Ground state of 28 particles with the Yukawa repulsion exp(−r)/r on an oblate spheroid

28 identical classical particles lie on the spheroid ρ² + (z/0.25)² = 1 (ρ is the distance from the z axis). Each of the 378 pairs adds v = exp(−r)/r, with r the straight-line distance. Enclose the lowest energy E₀ over all configurations.

Bounds are rounded outwards (lower ones down, upper ones up). Gaps come from the printed bounds, and shares of the gap are rounded so that they add up.

The tangent in r² at r = 1.44 gives v ≥ 0.36526 − 0.096803r² (rounded outwards). All points lie in a ball of squared radius 1, so Σ_pairs r² ≤ 784, and E₀ ≥ 62. A regular 28-gon at ρ = 1 has the distances 0.224, 0.445, 0.661, 0.868, 1.064, 1.247, 1.414, 1.564, 1.693, 1.802, 1.888, 1.95, 1.987, 2. Unrounded, they give v = 3.57, 1.44, 0.782, 0.484, 0.324, 0.230, 0.172, 0.134, 0.109, 0.0916, 0.0802, 0.0730, 0.0690, 0.0677, so E₀ ≤ 212.6.

The best of 600 numerical descents (point group Ci), with its particles grouped by place on the meridian, and with distances and energies from the unrounded positions:
particles | ρ | z | azimuths φ (°) | nearest r | Σv within
5 | 0.523 | 0.213 | 40 112 184 256 328 | 0.52 to 0.53 | 6.249
18 | 1 | −0.003 to 0.003 | 0 20 40 60 80 100 120 140 160 180 200 220 240 260 280 300 320 340 | 0.347 | 68.118
5 | 0.523 | −0.213 | 4 76 148 220 292 | 0.52 to 0.53 | 6.249
Pairs between rows add 37.975 (1 with 2), 16.467 (1 with 3), 37.975 (2 with 3). The total, verified and rounded up, gives E₀ ≤ 173.04.

Let K(x, x′) = Σ_m K_m(s, s′) cos m(φ − φ′), s being the place on the meridian. If each K_m is a positive semidefinite form in a few functions of s, then Σ_ij K, with i = j included, is a sum of squares. Subtracting it and sharing the one-body terms among the pairs gives E₀ ≥ 378 min [v − 2K(x, x′) + W(x) + W(x′)] with W = −K(x, x)/27. With functions adapted to the trial configuration above, a semidefinite program picks K at sampled positions, and the minimum is then bounded rigorously on small cells that cover all positions. Its dual, the relaxed optimum, is a pair distribution that no configuration need have. The table gives its (uncertified) particle count and mean z in zones cut midway between the rows above. Gaps are relative to 28a|v′(a)| = 76.8, with a = 0.347 the median nearest distance.
functions for m = 0, 1, … | relaxed optimum | lower bound | gap | seconds
4 2 1 1 1 1 | 2 at 0.23, 23.95 at ≈0, 2.05 at −0.23 | 145.7 | 36% | 6.0
6 3 3 3 1 1 1 1 | 2.73 at 0.23, 22.48 at ≈0, 2.79 at −0.23 | 160.2 | 17% | 5.8
8 6 5 4 3 3 2 1 1 1 1 1 | 4.13 at 0.22, 19.74 at ≈0, 4.13 at −0.22 | 169.12 | 5.1% | 7.2
11 9 8 7 6 5 5 4 3 3 2 1 1 1 1 1 | 4.65 at 0.22, 18.69 at ≈0, 4.66 at −0.22 | 172.66 | 0.49% | 24
13 11 11 9 9 8 7 6 5 5 4 3 3 2 2 1 1 1 1 1 | 4.69 at 0.22, 18.62 at ≈0, 4.69 at −0.22 | 172.83 | 0.27% | 53

A harmonic costs nothing on a thin ring where its own sum vanishes. On the trial's largest row, the unrounded angles give Σ_ij cos m(φ − φ′) = 0, 5×10⁻⁸, 0, 0, 0, 0, 0, 0.0001, 0, 0.0002, 0, 0, 0, 0 for m = 1 to 14. Of the best kernel's gap of 0.21 (with shares from unrounded values), 40% is the trial's Σ_ij K, led by m = 0 (39%). Passing from sampled positions to whole cells loses 43%, and the rest is pairs above the minimum.

The number n of particles with |z| < 0.25 cos(9π/32) ≈ 0.159 is 18 in the trial and 18.62 in the best kernel's relaxed optimum. Once n is fixed, pairs with two, one or no particles there can have separate minima. For n = 18 a new kernel gives 153 × 0.44859 + 180 × 0.46357 + 45 × 0.46371 ≥ 172.94. One more kernel is made for n = 0 to 17 together and one for n = 19 to 28 together (157 s in all), and each n takes the best bound from any kernel, the earlier ones included:
n | E, at least
0 to 15 | 174.89
16 | 174.13
17 | 173.40
18 | 172.94
19 | 172.83
20 | 173.00
21 to 28 | 173.21
Bounds above 173.04 rule out all but n = 18 to 20 for a ground state. In all, 172.83 ≤ E₀ ≤ 173.04, a gap of 0.27% against the tangent's 145%.